12 repelling beads joined by 18 springs

Classical beads a to l move in three dimensions. Each of the springs ab, al, bc, bf, bk, cd, cf, de, dg, dj, ef, gh, gj, hi, hk, hl, ij, kl has the energy r²/2, and each of the 66 pairs of beads adds 1/r, r being their distance. Springs can cross. Enclose the lowest energy E₀.

Bounds are rounded outwards (lower ones down, upper ones up), the best c down, and energies in other dimensions up. Unless stated otherwise, gaps come from the printed bounds.

For any w > 0, 1/r ≥ m(w) − wr²/2 with m = (3/2)w^(1/3), and equality at w = 1/r³. Giving each pair a weight w leaves Σ m(w) plus a quadratic form in the positions, with the matrix Ω = L − L(w), where L is the springs' graph Laplacian and L(w) that of the weights. So Ω ⪰ 0 proves E₀ ≥ Σ m(w).

Equal weights. The degrees are 2, 4, 3, 4, 2, 3, 3, 4, 2, 3, 3, 3, and det(λ − L) = λ(λ − 4)(λ² − 8λ + 13)(λ⁴ − 12λ³ + 48λ² − 73λ + 33)². Its lowest nonzero root, 0.7766, must cover the eigenvalue 12w of L(w), so w = 0.06471 (rounded down) and E₀ ≥ 39.74.

Paths. There are 18, 24, 21, 3 pairs at graph distances D = 1, 2, 3, 4. Try w = c/D³. By Cauchy–Schwarz a pair's r² is at most D times the sum of r² along a shortest path, so it loads each spring there by c/D², shared equally among such paths. The loads, divided by c, are
bk cd gh: 1 + 4/4 + (11/2)/9 + (2/3)/16 = 2.6528
bc dg hk: 1 + 3/4 + (9/2)/9 + (1/3)/16 = 2.2708
bf dj hl: 1 + 3/4 + 4/9 + 1/16 = 2.2569
ab de hi: 1 + 3/4 + 3/9 + (2/3)/16 = 2.125
al ef ij: 1 + 2/4 + 3/9 + 1/16 = 1.8958
cf gj kl: 1 + 1/4 + 1/9 + (1/3)/16 = 1.3819
Loads up to 1 keep Ω ⪰ 0, so c ≈ 0.3770. The unrounded c gives m ≈ 1.0836, 0.5418, 0.3612, 0.2709 and E₀ ≥ 40.90. Testing Ω directly allows c = 0.5169, for 45.44.

Free weights. E is convex in the Gram matrix of the beads, so its minimum in 11 dimensions is easy to find, and its unrounded distances give the best w, here rounded down.
pairs | D | r | w | m | r in 3D
ab de hi | 1 | 1.414 | 0.354 | 1.06111 | 1.41
al ef ij | 1 | 1.326 | 0.428 | 1.13042 | 1.33
bc dg hk | 1 | 1.272 | 0.485 | 1.17852 | 1.27
bf dj hl | 1 | 1.464 | 0.318 | 1.02384 | 1.46–1.47
bk cd gh | 1 | 1.442 | 0.333 | 1.03970 | 1.44
cf gj kl | 1 | 0.993 | 1.01 | 1.50498 | 0.99
ac eg ik | 2 | 2.571 | 0.0588 | 0.58329 | 2.54–2.65
af ej il | 2 | 2.837 | 0.0437 | 0.52835 | 2.78–2.86
ah be di | 2 | 2.504 | 0.0637 | 0.59906 | 2.50–2.51
ak ce gi | 2 | 1.470 | 0.314 | 1.01953 | 1.46–1.47
bd bh dh | 2 | 2.428 | 0.0698 | 0.61760 | 2.43
bl df hj | 2 | 2.064 | 0.113 | 0.72519 | 2.07
cg ck gk | 2 | 2.172 | 0.0975 | 0.69039 | 2.09–2.19
cj fk gl | 2 | 2.669 | 0.0526 | 0.56202 | 2.65–2.73
ad bi eh | 3 | 3.547 | 0.0224 | 0.42284 | 3.55–3.56
ae ai ei | 3 | 3.867 | 0.0172 | 0.38720 | 3.81–3.90
ag ci ek | 3 | 3.302 | 0.0277 | 0.45386 | 3.28–3.37
bg ch dk | 3 | 2.630 | 0.0549 | 0.57010 | 2.63
bj dl fh | 3 | 3.351 | 0.0265 | 0.44720 | 3.35–3.36
cl fg jk | 3 | 2.890 | 0.0414 | 0.51891 | 2.87–2.94
fj fl jl | 3 | 3.426 | 0.0248 | 0.43743 | 3.41–3.44
aj el fi | 4 | 4.109 | 0.0144 | 0.36493 | 4.08–4.13
Ω has the diagonal 0.639, 2.09, 0.428, 2.09, 0.639, 0.903, 0.428, 2.09, 0.639, 0.903, 0.428, 0.903, and exact elimination finds only the positive pivots 0.639, 1.44, 0.278, 0.610, 0.196, 0.05, 0.261, 0.114, 0.02, 0.002, 0.01. So E₀ ≥ 47.599. Weights of 14 digits (0.02 s) give 47.6373, and with the best of 150 descents in 3D,
47.6373 ≤ E₀ ≤ 47.6412.

Relative to the upper bound, the gap is 17% with equal weights, 14% with paths, 4.6% with the best c and 0.0082% with free weights. The relaxed optimum spans 4 dimensions (numerically), with Σx² = 18.2, 18.2, 0.422, 0.422 along its principal axes. The trial has Σx² = 18.4, 18.2, 0.819. Of the gap, from unrounded values, 23.0% is the quadratic form Ω, and the tangents lose 77.0%, led by the rows of cg (27.7%), ac (15.5%) and cj (8.7%). The best energies found in 1D (65.7484) and in 2D (47.7057) obey the same bound.